Boundary terms in a cluster bound for the Hubbard model on the trimerized chain at n = 1

Spin-½ electrons move on an infinite one-dimensional lattice with sites A, B and C in each cell. Each cell's bonds, with the far end's cell offset in brackets, are of two types:
  α (in trimers): A–B, B–C, with t = 1
  β (between trimers): C–A(1), with t = 0.7
Each site has two bonds.

  H = −Σ_bonds t T_ij + Σ_sites (U/2) q_i²,

with T_ij = Σ_σ (c†_iσ c_jσ + h.c.) and q_i = n_i − 1. Here U = 4. There is n = 1 electron per site, and e is the ground-state energy per site.

Take the cluster A0 B0 C0 A1 B1 C1, with sites numbered 1 to 6 in that order. Sites are named by position, so B1 is site B of cell 1. Which equalities between the means of equivalent operators raise its lower bound on e most, starting from equal weights?

Bounds are rounded outwards (lower ones down, upper ones up). Gaps and percentages come from the printed numbers.

Averaging a ground state over the lattice's symmetries keeps its energy and gives equivalent terms equal means. The equivalent sites are A ~ C. So if a cluster operator h has the same total coefficient, for each type of term, as one cell of H, then 3e = ⟨h⟩, which is at least the lowest level λ of h over all sectors of particle number and Sᶻ. Particle–hole symmetry makes a chemical potential unnecessary. A cluster's means refer to the lowest state of h, or to a mixture if there are several. The cluster has the bonds α 12 23 45 56, β 34. Equal weights give
  h = −0.5(T_12 + T_23 + T_45 + T_56) − 0.7 T_34 + (q_1² + q_2² + q_3² + q_4² + q_5² + q_6²),
and e ≥ −0.6059. The largest sector has 400 states. Some of the means that should agree are (uncertified)
  q_1² 0.150, q_3² 0.245;
  T_12 1.348, T_23 0.606.

Upper bounds come from trial states. Uncorrelated sites, filled at random so as to minimize just the on-site terms, have energy 0. A Hartree–Fock state in a doubled cell (local spins up to 0.41, hardly any net spin) gives e ≤ −0.3941. Matrix-product states of bond dimension 16, 40 and 100 give e ≤ −0.4890, −0.4902 and −0.4903. A gap is the distance from a lower bound to −0.4903, relative to the energy 0.4903 gained over the uncorrelated sites.

If operators F and G are equivalent in the lattice, a multiple of F − G may be added to h, and the best one forces ⟨F⟩ = ⟨G⟩. Below, operators are averaged over the permutations generated by (1 6)(2 5)(3 4). We write S_i for the spin at i and Y_ij = Σ_σ (c†_iσ c_jσ + h.c.)(n_i,−σ − n_j,−σ)². For the five types of operator whose means disagree most, among simple ones on up to three orbitals, imposing just the most violated relation gives
  Y_12 − Y_23, with mean 0.847: e ≥ −0.5697;
  T_12 − T_23, with mean 0.742: e ≥ −0.5748;
  S_2·S_3 − S_1·S_2, with mean 0.459: e ≥ −0.5621;
  q_3² T_12 − q_1² T_23, with mean 0.226: e ≥ −0.5576;
  q_1² S_2·S_3 − q_3² S_1·S_2, with mean 0.120: e ≥ −0.5349.
Each step below makes such trials and keeps the best, reoptimizing all coefficients. An arrow is a translation, and ~ another symmetry.
step | F | G | their sites | ⟨F⟩, ⟨G⟩ before | both after | lower bound | its rise as a share of the starting gap
1 | q_1² S_2·S_3 | q_3² S_1·S_2 | A0 B0 C0 ~ C0 A0 B0 | −0.004, −0.124 | −0.046 | −0.5349 | 61%
2 | S_2·S_3 | S_1·S_2 | B0 C0 ~ A0 B0 | −0.229, −0.460 | −0.338 | −0.5266 | 7.2%
3 | q_3² T_12 | q_1² T_23 | C0 A0 B0 ~ A0 B0 C0 | 0.187, 0.152 | 0.176 | −0.5236 | 2.6%
4 | Y_12 | Y_23 | A0 B0 ~ B0 C0 | 0.953, 0.851 | 0.899 | −0.5224 | 1.0%
5 | q_3² | q_1² | C0 ~ A0 | 0.191, 0.167 | 0.183 | −0.5172 | 4.5%
6 | T_12 | T_23 | A0 B0 ~ B0 C0 | 1.072, 1.067 | 1.069 | −0.5169 | 0.3%

Steps 1, 2, 3 and 4 bring in operators that h did not contain. Rounded to three decimals, the final certificate adds to h
  −0.154(q_1² S_2·S_3 − q_3² S_1·S_2) − 0.125(S_2·S_3 − S_1·S_2) − 0.01(q_3² T_12 − q_1² T_23) + 0.144(Y_12 − Y_23) + 1.947(q_3² − q_1²) + 0.321(T_12 − T_23).
With 0, 1, 2, … electrons the lowest levels are about 6.00, 3.10, 0.90, −0.33, −1.32, −1.44, −1.551, −1.44, −1.32, −0.33, 0.90, 3.10, 6.00. The proved minimum gives e ≥ −1.5506/3 ≥ −0.5169.

Optimizing the weights of H's terms imposes 2 relations and gives −0.5180. Whole families, with P_ij = c†_i↑ c†_i↓ c_j↓ c_j↑ + h.c. and X_ij = Σ_σ (c†_iσ c_jσ + h.c.)(n_i,−σ − ½), add to that:
family | more relations | lower bound | share of that gap closed
+ P_ij | 1 | −0.5170 | 3.6%
+ S_i·S_j | 1 | −0.5170 | 3.6%
+ q_i q_j | 1 | −0.5170 | 3.6%
+ q_i² q_j² | 1 | −0.5171 | 3.2%
+ X_ij | 1 | −0.5174 | 2.2%
+ Y_ij | 1 | −0.5175 | 1.8%
+ q_k² T_ij | 1 | −0.5178 | 0.7%
+ q_k² S_i·S_j | 1 | −0.5178 | 0.7%
+ the families on up to two orbitals together | 6 | −0.5169 | 4.0%
+ the families on up to three orbitals together | 8 | −0.5169 | 4.0%
The single families' largest mismatches at the optimized weights are P_12 0.107 against P_23 0.096; S_1·S_2 −0.332 against S_2·S_3 −0.377; q_2 q_3 −0.096 against q_1 q_2 −0.107; q_1² q_2² 0.113 against q_2² q_3² 0.105; X_13 0.066 against X_31 0.046; Y_12 0.939 against Y_23 0.928; q_3² T_12 0.183 against q_1² T_23 0.173; q_1² S_2·S_3 −0.032 against q_3² S_1·S_2 −0.036.
The last row took 0.2 s from a warm start, and the six chosen relations reach 100% of its gain over their starting point.

The gap 0.0266 of the best bound splits among the terms of H by the difference of their uncertified means:
term | coefficient per site | mean in the bound | in the best trial state | part of the gap
q_i² on A and C | 4/3 | 0.1831 | 0.1625 | −0.027
q_i² on B | 2/3 | 0.2175 | 0.2040 | −0.009
T_ij on α bonds | −2/3 | 1.0694 | 1.0242 | 0.030
T_ij on β bonds | −7/30 | 0.8272 | 0.6868 | 0.033

Result: −0.5169 ≤ e ≤ −0.4903, a gap of 5.4%. The lower bound comes from step 6, as worked above. The best mean-field energy found, −0.3941, is too high by 0.0962 to 0.1228.